Hydrogen in a spherical cavity: local-energy bounds

In atomic units, H = −½∇² − 1/r acts in the 3D continuum region r < 8, with ψ = 0 at r = 8. Bound E, the lowest level with ℓ = 3, from both sides. Levels are counted within that sector.

Bounds, including intermediate ones, are rounded outwards (lower ones down, upper ones up). Gaps and shortfalls come from the printed numbers.

Removing the wall at r = 8 lowers every level, to the Coulomb level n = 3 + 1 = 4, so E ≥ −1²/(2·4²) = −0.03125. A share 0.29 of the kinetic energy holds −1/r above its level n = 4, −0.03125/0.29. The other 0.71 sees the empty cavity, whose lowest level exceeds 0.3814, so E ≥ 0.71·0.3814 − 0.03125/0.29 ≥ 0.1630. The tangent 1/r ≤ (75/32)/r² + 8/75 turns the empty cavity's Bessel order 7/2 into 11/4. That function's first positive zero exceeds 6.073, so E ≥ 6.073²/128 − 8/75 ≥ 0.1814.

Put r = 8x and write the radial function as r³ f(x). On 0 < x < 1,
  Hf = [−x f″ − 8f′ − 16f]/(128x).
The boundary condition is f(1) = 0. If f > 0 inside, E lies between the extremes of the local energy e = Hf/f (Barta). For e to stay finite, f needs f′(0) = −2f(0) (the cusp) and f″(1) = −8f′(1).

For f = a₀ + a₁x + a₂x² + a₃x³ that means 2a₀ + a₁ = 0, a₀ + a₁ + a₂ + a₃ = 0 and 4a₁ + 9a₂ + 15a₃ = 0, so f = 6 − 12x + 7x² − x³ = (1 − x)(6 − 6x + x²). Then e = (33 − 8x)/(384 − 384x + 64x²), which is least at x = 0 and greatest at x = 1, so 0.0859375 ≤ E ≤ 25/64.

Degree 5 allows:
  f = (1 − x)(29 − 29x − 17x² + 29x³ − 9x⁴) = 29 − 58x + 12x² + 46x³ − 38x⁴ + 9x⁵,
  f′ = −58 + 24x + 138x² − 152x³ + 45x⁴,
  f″ = 24 + 276x − 456x² + 180x³,
  128x·Hf = 712x − 1572x² + 936x³ + 68x⁴ − 144x⁵,
  e = (178 − 215x + 19x² + 36x³)/(928 − 928x − 544x² + 928x³ − 288x⁴).
Expand both polynomials in x^j(1 − x)^(4 − j):
j | numerator | denominator | ratio
0 | 178 | 928 | 0.1918
1 | 497 | 2784 | 0.1785
2 | 442 | 2240 | 0.1973
3 | 141 | 768 | 0.1836
4 | 18 | 96 | 0.1875
The denominators are positive, so f has no other zero and e is a weighted mean of the ratios. Rows 1 and 2, rounded outwards, prove 0.1785 ≤ E ≤ 0.1974. Subdivision sharpens that to 0.1863 ≤ E ≤ 0.1919, with e least near x = 0.32.

Degree 7 does better:
  f = (1 − x)(58 − 58x − 32x² + 47x³ + 3x⁴ − 17x⁵ + 5x⁶) = 58 − 116x + 26x² + 79x³ − 44x⁴ − 20x⁵ + 22x⁶ − 5x⁷,
  f′ = −116 + 52x + 237x² − 176x³ − 100x⁴ + 132x⁵ − 35x⁶,
  f″ = 52 + 474x − 528x² − 400x³ + 660x⁴ − 210x⁵,
  128x·Hf = 1388x − 2786x² + 672x³ + 1904x⁴ − 1396x⁵ + 138x⁶ + 80x⁷,
  e = (694 − 699x − 363x² + 589x³ − 109x⁴ − 40x⁵)/(3712 − 3712x − 2048x² + 3008x³ + 192x⁴ − 1088x⁵ + 320x⁶).
Expand both polynomials in x^j(1 − x)^(6 − j):
j | numerator | denominator | ratio
0 | 694 | 3712 | 0.18696
1 | 3465 | 18560 | 0.18669
2 | 6552 | 35072 | 0.18682
3 | 6027 | 31936 | 0.18872
4 | 2900 | 15488 | 0.18724
5 | 726 | 3840 | 0.18906
6 | 72 | 384 | 0.18750
Rows 1 and 5, rounded outwards, prove 0.18669 ≤ E ≤ 0.18907. Subdivision sharpens that to 0.18687 ≤ E ≤ 0.18815, with e least near x = 0.13.

The next level in the sector is Δ ≈ 0.424 higher. Polynomials fitted to flatten e about a numerical solution's energy, checked exactly, give:
degree | lower | upper | gap/Δ | seconds
5 | 0.1855 | 0.1905 | 0.012 | 0.006
7 | 0.18775 | 0.18789 | 3.3e-4 | 0.01
9 | 0.1878229 | 0.1878262 | 7.8e-6 | 0.01
11 | 0.187824546 | 0.187824585 | 9.2e-8 | 0.02

At E ≈ 0.1878 the eigenfunction's series begins 1 − 2x + 0.442x² + 1.37x³ − 0.739x⁴ − 0.351x⁵, and f/58 begins 1 − 2x + 0.448x² + 1.36x³ − 0.759x⁴ − 0.345x⁵. The printed f of degree 7 has ⟨r⟩ ≈ 5.290, against 5.288 for the eigenfunction (both uncertified). Its bounds are 0.0030 Δ apart, while its mean energy is only 3.6e-7 Δ above E (from unrounded values). The comparison bounds fall short of the best upper bound by 0.52 Δ (free atom), 0.059 Δ (shared kinetic energy) and 0.015 Δ (inverse-square tangent).

Local-energy bounds on the same level with ∂ψ/∂r = −σψ at r = 8:
σ | lower | upper
0 | 0.00742 | 0.00743
0.1 | 0.03214 | 0.03215
1 | 0.12807 | 0.12808
∞ (ψ = 0) | 0.18782 | 0.18783